Sums of squares for the gap of a 6-state chain with a matrix-product ground state

On an infinite chain with the states |0⟩, |1⟩, |2⟩, |3⟩, |4⟩, |5⟩, Ω has amplitudes ⋯A(s₁)A(s₂)⋯, where
A(0) = [[0,0,0], [1,0,0], [0,1,0]]
A(1) = [[0,0,0], [0,0,0], [2,0,0]]
A(2) = [[3,0,0], [0,−1,0], [0,0,3]]
A(3) = [[0,0,1], [0,0,0], [0,0,0]]
A(4) = [[0,0,0], [2,0,0], [0,−2,0]]
A(5) = [[0,2,0], [0,0,2], [0,0,0]]
In H = Σhᵢ, each h projects 2 adjacent sites on the kernel of their density matrix in Ω. Bound the bulk gap Δ.

All bounds are rounded outwards (lower ones down, upper ones up). The percentage width comes from the printed bounds, as does the percentage after “at least”, which is rounded down.

The entries of A(s₁)A(s₂) give the 2-site states that occur in Ω:
(1,1): 9|22⟩ + 2|31⟩ + 2|50⟩ + 4|54⟩
(1,2): 6|25⟩ + |30⟩ − 2|34⟩ − 2|52⟩
(1,3): 3|23⟩ + 3|32⟩ + 4|55⟩
(2,1): 3|02⟩ − |20⟩ − 2|24⟩ + 6|42⟩ + 4|51⟩
(2,2): 2|05⟩ + |22⟩ + 4|45⟩ + 2|50⟩ − 4|54⟩
(2,3): |03⟩ − 2|25⟩ + 2|43⟩ + 6|52⟩
(3,1): |00⟩ + 2|04⟩ + 6|12⟩ + 6|21⟩ − 2|40⟩ − 4|44⟩
(3,2): −|02⟩ + 4|15⟩ + 3|20⟩ − 6|24⟩ + 2|42⟩
(3,3): 2|05⟩ + 2|13⟩ + 9|22⟩ − 4|45⟩
They span 9 of 36 dimensions. Products of length 2 span all 3×3 matrices and 3 sites have exactly 9 zero-energy states. So on any longer stretch those differ only by their end indices, and Ω is the infinite chain's only one. The range of h, split into the parts P that it does not mix, is the orthogonal complement, spanned by these orthogonal vectors (squared norms in brackets):
P₁: φ₁ = |01⟩ (1); φ₂ = |10⟩ (1); φ₃ = |11⟩ (1); φ₄ = |14⟩ (1); φ₅ = |33⟩ (1); φ₆ = |35⟩ (1); φ₇ = |41⟩ (1); φ₈ = |53⟩ (1)
P₂: φ₉ = |04⟩ + |40⟩ (2); φ₁₀ = |12⟩ − |21⟩ (2); φ₁₁ = |04⟩ − |40⟩ + |44⟩ (3); φ₁₂ = |04⟩ − |12⟩ − |21⟩ − |40⟩ − 2|44⟩ (8); φ₁₃ = 48|00⟩ − |04⟩ − 3|12⟩ − 3|21⟩ + |40⟩ + 2|44⟩ (2328)
P₃: φ₁₄ = |02⟩ + |15⟩ + |20⟩ + |24⟩ (4); φ₁₅ = 2|02⟩ − |15⟩ − |24⟩ − 2|51⟩ (10); φ₁₆ = |02⟩ − |15⟩ + |20⟩ − |24⟩ − 2|42⟩ + 2|51⟩ (12); φ₁₇ = 4|02⟩ + 8|15⟩ − 10|20⟩ − 2|24⟩ − 5|42⟩ + |51⟩ (210)
P₄: φ₁₈ = 2|03⟩ − |43⟩ (5); φ₁₉ = 2|30⟩ + |34⟩ (5); φ₂₀ = 4|03⟩ − 5|25⟩ + 4|30⟩ − 8|34⟩ + 8|43⟩ − 5|52⟩ (210); φ₂₁ = 8|03⟩ + 5|25⟩ − 8|30⟩ + 16|34⟩ + 16|43⟩ − 5|52⟩ (690)
P₅: φ₂₂ = |05⟩ − |13⟩ + |31⟩ − |50⟩ (4); φ₂₃ = |05⟩ + |13⟩ − |31⟩ + |45⟩ − |50⟩ + |54⟩ (6); φ₂₄ = 2|05⟩ − 4|13⟩ − 4|31⟩ − |45⟩ + 2|50⟩ + |54⟩ (42); φ₂₅ = 51|05⟩ + 31|13⟩ − 28|22⟩ + 31|31⟩ − 22|45⟩ + 51|50⟩ + 22|54⟩ (8876)
P₆: φ₂₆ = |23⟩ − |32⟩ (2); φ₂₇ = 2|23⟩ + 2|32⟩ − 3|55⟩ (17)

The transfer map E(X) = ΣA(s)XA(s)ᵀ is [[9,4,1], [5,1,4], [4,5,9]] on X₁₁,X₂₂,X₃₃, [[−3,4], [−3,−3]] on X₁₂,X₂₃ (likewise transposed) and 9 on X₁₃ (likewise transposed). From (x + 2)(x − 9)²(x² + 6x + 21)²(x² − 21x + 97) = 0 its top eigenvalue is λ = (21 + √53)/2, with left eigenvector L = diag(1, 0.5377, 0.6130) and right R = diag(1, 0.8772, 1.631). The next in modulus is 9, so the correlation length is 2.21.

Upper bound. Superpose, with phases zˣ = e^(ikx), the states in which site x has B in place of A, where B(0) = 0, B(1) = 0, B(2) = 4e₃₁, B(3) = e₁₁, B(4) = 0, B(5) = 3e₂₁ in matrix units eᵢⱼ. A term of H feels only the copies with B under it, and each φ with N ≠ 0 contributes (from unrounded λ, L and R, here and below):
φ | N = ⟨φ|BA + zAB⟩ | tr(N†LNR)/‖φ‖²
φ₅ | e₁₃ | 1.631
φ₆ | 2e₁₂ | 3.509
φ₈ | 3e₂₃ | 7.894
φ₂₀ | (−45−5z)e₂₁ − 40e₃₂ | 9.345 + 1.152 cos k
φ₂₁ | (−45−15z)e₂₁ + 40e₃₂ | 3.000 + 1.052 cos k
φ₂₂ | ze₃₁ | 0.1532
φ₂₃ | −ze₃₁ | 0.1022
φ₂₄ | 4ze₃₁ | 0.2335
φ₂₅ | (−336+11z)e₃₁ | 7.805 − 0.5105 cos k
φ₂₆ | (−3−z)e₁₁ + 4e₃₃ | 13.00 + 3.000 cos k
φ₂₇ | (6−4z)e₁₁ − 18e₂₂ + 8e₃₃ | 15.81 − 2.824 cos k
The sum 62.48 + 1.870 cos k, over λ²tr(LR) = 494.2, is the energy per site: 0.1302 at k = 0. Copies 0,1,2,3 sites apart overlap by 0.448, 0.281, 0.179, 0.114, and the Fourier sum of all overlaps is the squared norm per site, 1.995. So Δ ≤ 0.0653. The single mode Σₓe^(ikx)(Oₓ − ⟨O⟩)Ω with O = |2⟩⟨1| and k = 0 gives 0.105. Optimizing B on 1, 2 sites (45, 270 parameters, 0.2 s) gives Δ ≤ 0.0626, 0.0562 at k = 0.

Lower bounds. Let εₘ be the least nonzero level of m consecutive terms with open ends. Terms more than 1 apart commute, so their products are ≥ 0, and ‖h‖ ≤ 1. Squaring the block and adding its translates, as Knabe did, then gives Δ ≥ (mεₘ − 1)/(m − 1), which no length below makes positive. More flexibly, a semidefinite program makes Σᵢⱼhᵢhⱼ/(m − |i − j|) − γΣhᵢ/m + Y⊗1 − 1⊗Y ≥ 0 on the block, where Y acts on the excited states of m − 1 terms, within each class of strings that they connect. Over all translates Y cancels and only distant products are missing, so H² ≥ γH and Δ ≥ γ.
m | largest matrix | εₘ ≥ | unknowns in Y | γ | seconds
2 | 36 | 0.1226 | 56 | fails (≈ −0.42) | 0.1
3 | 184 | 0.1034 | 2525 | 0.0370 | 11

What mattered at m = 3. Each version of that inequality is limited by a worst block state (uncertified), whose products at distance 0, 1, … add up to about the best γ, in units of its energy. With Y = 0 it has 24, 52, 24% of its energy on successive terms, whereas Y forces equal shares.
version | % of its energy in the leading parts of h | products by distance | γ
Y = 0 | P₆: 38, P₁: 27, P₄: 25, P₅: 6, the rest: 4 | 1.000, −1.353, 0.032 | none
no products beyond distance 1 | P₃: 28, P₄: 23, P₆: 21, P₅: 13, the rest: 15 | 1.000, −1.185 | none
full | P₆: 52, P₁: 18, P₄: 17, P₅: 10, the rest: 3 | 1.0000, −0.9947, 0.0317 | 0.0370
The best trial state puts 22, 1, 1, 21, 10, 45% of its energy in P₁, P₂, P₃, P₄, P₅, P₆.

So 0.0370 ≤ Δ ≤ 0.0562, a width of 34% of the upper bound. The level ε₃ exceeds Δ by at least 83%. A ring of 5 sites has gap 0.0635 (uncertified), but these bounds are for the infinite chain.